The spinless Salpeter equation for a particle of mass 5 in a sum of two powers

In the continuum in three dimensions (ħ = c = 1), H = √(p² + 25) + V(r), with V = r³ + 0.2√r. Bound the lowest level E for ℓ = 0, 1 and 2. Gaps are relative to the kinetic energy, without the rest mass.

Bounds are rounded outwards (lower ones down, upper ones up). Gaps and other percentages come from the printed numbers.

Two local substitutes for the root give lower bounds. One is Herbst's inequality, which in the sector ℓ is |p| ≥ C/r with C = 2Γ(ℓ/2 + 1)²/Γ(ℓ/2 + ½)². It's applied after √(p² + 25) ≥ s|p| + 5√(1 − s²) for any s in [0, 1]. The other uses that the square root is operator monotone: for any φ(r), 25 + p² ≥ M = 25 + φ′ + (2ℓ + 2)φ/r − φ², so H ≥ V + √M if M ≥ 0. From above, the root lies below each tangent (25 + p² + μ²)/(2μ), which gives a Schrödinger operator, and Ritz's method can take it exactly in momentum space. All bounds are proved in interval arithmetic. Brackets show the gap to the best bound on the other side.

For ℓ = 0, where the kinetic energy is about 0.527 (uncertified):
- With C = 2/π and s = 0.27, V + 0.27C/r ≥ 0.6065, with its minimum at r ≈ 0.46, and the mass adds about 4.8143, so E ≥ 5.420 (106%).
- φ = 14r/(4 + r²) gives M = 25 + 42/(4 + r²) − 224r²/(4 + r²)² and E ≥ 5.881 (18%), tightest at r ≈ 0.64.
- φ = 22r/(4 + r²) − 2.1r/(1 + r²) gives M = 25 − 6.3/(1 + r²) + 66/(4 + r²) − 0.21r²/(1 + r²)² + 92.4r²/((1 + r²)(4 + r²)) − 528r²/(4 + r²)² and E ≥ 5.924 (10%), tightest at r ≈ 0.77.
- The best φ solves a Klein–Gordon problem: a validated node count shows 25 + p² ≥ max(5.9763 − V, 0)², so E ≥ 5.9763 (0.42%).
- The nonrelativistic tangent μ = 5 adds 5 to the level of p²/10 + V, at most 1.01894, so E ≤ 6.0190 (8.1%).
- The tangent μ = 5.53 adds about 5.02540 to the level of p²/11.06 + V, at most 0.96654, so E ≤ 5.9920 (3.0%).
- The radial function e^(−2.8r) has ⟨V⟩ ≈ 0.48209 and ⟨p²⟩ = 7.84, so Jensen's inequality would put its kinetic term below 5.73062. Its momentum density, ∝ p²/(p² + 7.84)⁴, gives about 5.66590, so E ≤ 6.1480 (33%).
- Polynomials of 4, 6 and 8 terms times e^(−8r) give E ≤ 6.00370, 5.97935 and 5.97849 (3.0 s).
So 5.9763 ≤ E ≤ 5.97849, a gap of 0.42%. The last Ritz step gained 39% of that.

For ℓ = 1, where the kinetic energy is about 0.926 (uncertified):
- With C = π/2 and s = 0.43, V + 0.43C/r ≥ 1.4725, with its minimum at r ≈ 0.67, and the mass adds about 4.5141, so E ≥ 5.986 (69%).
- φ = 17r/(4 + r²) gives M = 25 + 85/(4 + r²) − 323r²/(4 + r²)² and E ≥ 6.497 (14%), tightest at r ≈ 0.80.
- φ = 26r/(4 + r²) − 2.88r/(1 + r²) gives M = 25 − 14.4/(1 + r²) + 130/(4 + r²) − 2.5344r²/(1 + r²)² + 149.76r²/((1 + r²)(4 + r²)) − 728r²/(4 + r²)² and E ≥ 6.565 (6.6%), tightest at r ≈ 0 and 0.88.
- The best φ gives E ≥ 6.6229 (0.37%).
- The nonrelativistic tangent μ = 5 adds 5 to the level of p²/10 + V, at most 1.72964, so E ≤ 6.7297 (12%).
- The tangent μ = 5.93 adds about 5.07293 to the level of p²/11.86 + V, at most 1.57534, so E ≤ 6.6483 (2.7%).
- The radial function r e^(−3.5r) has ⟨V⟩ ≈ 0.77711 and ⟨p²⟩ = 12.25, so Jensen's inequality would put its kinetic term below 6.10328. Its momentum density, ∝ p⁴/(p² + 12.25)⁶, gives about 6.03320, so E ≤ 6.8104 (20%).
- Polynomials of 4, 6 and 8 terms times r e^(−8r) give E ≤ 6.63412, 6.62704 and 6.62634 (3.1 s).
So 6.6229 ≤ E ≤ 6.62634, a gap of 0.37%. The last Ritz step gained 20% of that.

For ℓ = 2, where the kinetic energy is about 1.35 (uncertified):
- With C = 8/π and s = 0.54, V + 0.54C/r ≥ 2.409, with its minimum at r ≈ 0.81, and the mass adds about 4.208, so E ≥ 6.61 (50%).
- φ = 19r/(4 + r²) gives M = 25 + 133/(4 + r²) − 399r²/(4 + r²)² and E ≥ 7.13 (12%), tightest at r ≈ 0.89.
- φ = 29r/(4 + r²) − 3.38r/(1 + r²) gives M = 25 − 23.66/(1 + r²) + 203/(4 + r²) − 4.6644r²/(1 + r²)² + 196.04r²/((1 + r²)(4 + r²)) − 899r²/(4 + r²)² and E ≥ 7.217 (5.4%), tightest at r ≈ 0 and 0.96.
- The best φ gives E ≥ 7.2855 (0.33%).
- The nonrelativistic tangent μ = 5 adds 5 to the level of p²/10 + V, at most 2.48728, so E ≤ 7.4873 (15%).
- The tangent μ = 6.4 adds about 5.15313 to the level of p²/12.8 + V, at most 2.16624, so E ≤ 7.3194 (2.5%).
- The radial function r² e^(−4.3r) has ⟨V⟩ ≈ 0.96963 and ⟨p²⟩ = 18.49, so Jensen's inequality would put its kinetic term below 6.59470. Its momentum density, ∝ p⁶/(p² + 18.49)⁸, gives about 6.50879, so E ≤ 7.4785 (14%).
- Polynomials of 4, 6 and 8 terms times r² e^(−8r) give E ≤ 7.29698, 7.29025 and 7.28990 (3.1 s).
So 7.2855 ≤ E ≤ 7.28990, a gap of 0.33%. The last Ritz step gained 8.0% of that.

The step from ℓ = 0 to ℓ = 1 is therefore between 0.6444 and 0.6501.